Do 5fδ and 6gσ cross in NeF¹⁸⁺?

An electron in ℝ³ has H = −½Δ − 10/r_A − 9/r_B in atomic units, with A and B fixed R apart. In ξ = (r_A+r_B)/R and η = (r_B−r_A)/R, the level 5fδ has axial angular momentum m = 2, one node in ξ and one node in η, and 6gσ has m = 0, one node in ξ and 4 nodes in η (the names are those of the united atom). Are their energies E(R) ever equal?

Bounds are rounded outwards (lower ones down, upper ones up). The column "apart by at least" and the percentage come from the printed bounds.

5fδ starts from charge 19's 5f as −361/50. 4dδ and 5fδ never cross, so at large R they end at −25/8 (n = 4 on A) and −81/32 (n = 4 on B), 5fδ with parabolic numbers n₁ = 1, n₂ = 0. There it is about −81/32 − 10/R + 20/(3R²).
6gσ starts from charge 19's 6g as −361/72 − 0.4341R². 2sσ, 3pσ, 4dσ, 5fσ and 6gσ never cross, so at large R they end at −25/2 (n = 2 on A), −81/8 (n = 2 on B), −50/9 (n = 3 on A), −9/2 (n = 3 on B) and −25/8 (n = 4 on A), 6gσ with parabolic numbers n₁ = 1, n₂ = 2. There it is about −25/8 − 9/R − 27/(5R²).
These series put 5fδ lower at small R and 6gσ lower at large R.

With E = −2p²/R², 2r_Ar_B(H−E) is the sum of X = −∂(ξ²−1)∂ + m²/(ξ²−1) + p²(ξ²−1) − 19Rξ on ξ > 1 and Y = −∂(1−η²)∂ + m²/(1−η²) + p²(1−η²) − Rη on |η| < 1. 5fδ pairs X's second eigenvalue α with Y's second β, and 6gσ the second with the fifth. As α + β grows with p and vanishes at the level, a level is above a trial energy exactly when its α + β > 0 there. On Laguerre and Legendre series, X and Y are diagonal plus a sum of squares. Dropping the squares beyond a cut gives exact floors under α and β, and zeroing the coefficients beyond it gives ceilings.
At R = 1.1 and p = 1.95, 5fδ has α ≤ −16.5 and β ≤ 14.6, so α + β ≤ −1.9; 6gσ has α ≥ −20.7 and β ≥ 21.9, so α + β ≥ 1.2. So 5fδ < −2(1.95/1.1)² < 6gσ.
At R = 2 and p = 3.6, 5fδ has α ≥ −18 and β ≥ 20, so α + β ≥ 2; 6gσ has α ≤ −28 and β ≤ 27, so α + β ≤ −1. So 6gσ < −2(3.6/2)² < 5fδ.
Hence they cross between 1.1 and 2. At 2, cuts at N Laguerre and L Legendre terms give:
N | L | 6gσ | 5fδ | apart by at least | time
3 | 6 | [−7.83, −6.67] | [−6.02, −5.96] | 0.65 | 6 ms
4 | 8 | [−6.891, −6.859] | [−5.983, −5.982] | 0.876 | 6 ms

Bisecting [1.1, 2], with cuts that enclose each level to 1/30 of their difference before rounding:
R | 5fδ | 6gσ | lower | N, L (each the larger of the two levels')
1.5 | [−6.42, −6.41] | [−6.58, −6.57] | 6gσ | 5, 9
1.3 | [−6.61, −6.59] | [−6.27, −6.25] | 5fδ | 5, 7
1.4 | [−6.507, −6.506] | [−6.432, −6.431] | 5fδ | 5, 9
1.45 | [−6.462, −6.461] | [−6.507, −6.506] | 6gσ | 5, 9
1.42 | [−6.489, −6.488] | [−6.463, −6.462] | 5fδ | 5, 9
1.44 | [−6.471, −6.470] | [−6.492, −6.491] | 6gσ | 5, 9
1.43 | [−6.4794, −6.4793] | [−6.4775, −6.4773] | 5fδ | 5, 9
1.435 | [−6.4750, −6.4748] | [−6.4848, −6.4847] | 6gσ | 5, 9
1.432 | [−6.4776, −6.4775] | [−6.4804, −6.4803] | 6gσ | 5, 9
A crossing lies in [1.43, 1.432], a range of 0.14%. The product RE falls as R grows, by the virial theorem, so the energy there is between 1.432×(−6.4776)/1.43 ≥ −6.487 and 1.43×(−6.4793)/1.432 ≤ −6.470, using long cuts for 5fδ's floor at 1.432 and its ceiling at 1.43.

There, uncertified, 5fδ has kinetic energy 5.19, ⟨ξ⟩ = 2.09 and ⟨η⟩ = −0.03 in its eigenfunctions of X and Y, and 6gσ has 8.59, 1.70 and −0.02, so the slopes differ by 3.40/1.43 ≈ 2.4.

Since RE falls, on a stretch [x, y] the difference 5fδ − 6gσ is at least (y × 5fδ's floor at y − x × 6gσ's ceiling at x)/y:
on [2.9, 4], (2.9×6.5 − 4×4.7)/4 ≥ 0.0125;
on [2.29, 2.9], (2.29×6.8 − 2.9×5.3)/2.9 ≥ 0.0696;
on [2, 2.29], (2×6.8 − 2.29×5.8)/2.29 ≥ 0.138.
That excludes a crossing from 2 to 4.